Frustrating spins 1/2 on an 8-site fragment of the triangular lattice

All 8 sites have spin s = 1/2. H = Σ J Sᵢ·Sⱼ over 11 bonds:
J = 1 on 1–4, 2–3, 2–5, 3–4, 3–6, 4–7, 5–6, 5–8, 6–7
J = x on 2–6, 3–7
As x rises from 0, bound the first point x* at which the ground state's total spin changes.

Bounds are rounded outwards (lower ones down, upper ones up), and the intercepts and slopes of the states' lines are rounded up.

Write H = A + xB. For x ≤ 0, Lieb–Mattis applies to the sublattices {1,3,5,7} and {2,4,6,8}, of spins 4×1/2 = 2 and 4×1/2 = 2, so S = 0. Let E be the lowest energy with S = 0, and F that of the other 4 sectors. Certified diagonalization (<0.1 s) gives, at x = 0:
S | multiplets | energy ≥ | slope ⟨B⟩ ≤
0 | 14 | −3.752 | 0.443
1 | 28 | −3.471 | 0.446
2 | 20 | −2.346 | 0.463
3 | 7 | −0.391 | 0.442
The one sector left out has energy ≥ 2.249.

Split B into solvable pieces:
  S₂·S₆ ≥ −(1/2)×(1/2 + 1) = −0.75; likewise S₃·S₇
So B ≥ −2×0.75 = −1.5. By Weyl, F ≥ −3.471 − 1.5x while E's state at x = 0 gives E ≤ −3.751 + 0.443x, so x* ≥ 0.28/1.943 ≥ 0.144.

E and F are concave, so they lie above their chords and below their states' lines ⟨A⟩ + x⟨B⟩. The spin holds while one of E's lines is under F's chords, and has changed once one of F's lines is under E's chords.
x = 2: E ≥ −4.582 with line −1.73 − 1.425x, and F ≥ −3.595 (S = 1) with line −0.837 − 1.378x.
  −3.751 + 0.443x minus F's chord is −0.28 at 0 and 0.73 at 2, so x* ≥ 2×0.28/1.01 ≥ 0.55.
x = 1: E ≥ −3.476 with line −3.226 − 0.249x, and F ≥ −3.087 (S = 1) with line −3.347 + 0.261x.
  [0, 1] is safe: at worst, where two of E's lines meet at 0.525/0.692, −3.414 < −3.180.
  [1, 2] is safe: at worst, where two of E's lines meet at 1.496/1.176, −3.542 < −3.226.

So S = 0 for every x up to 2, and x* is larger, if it exists. Classical spins start to cant near 0.833. Further diagonalization finds a ground state with S = 0 at x = 3, 5 and 10.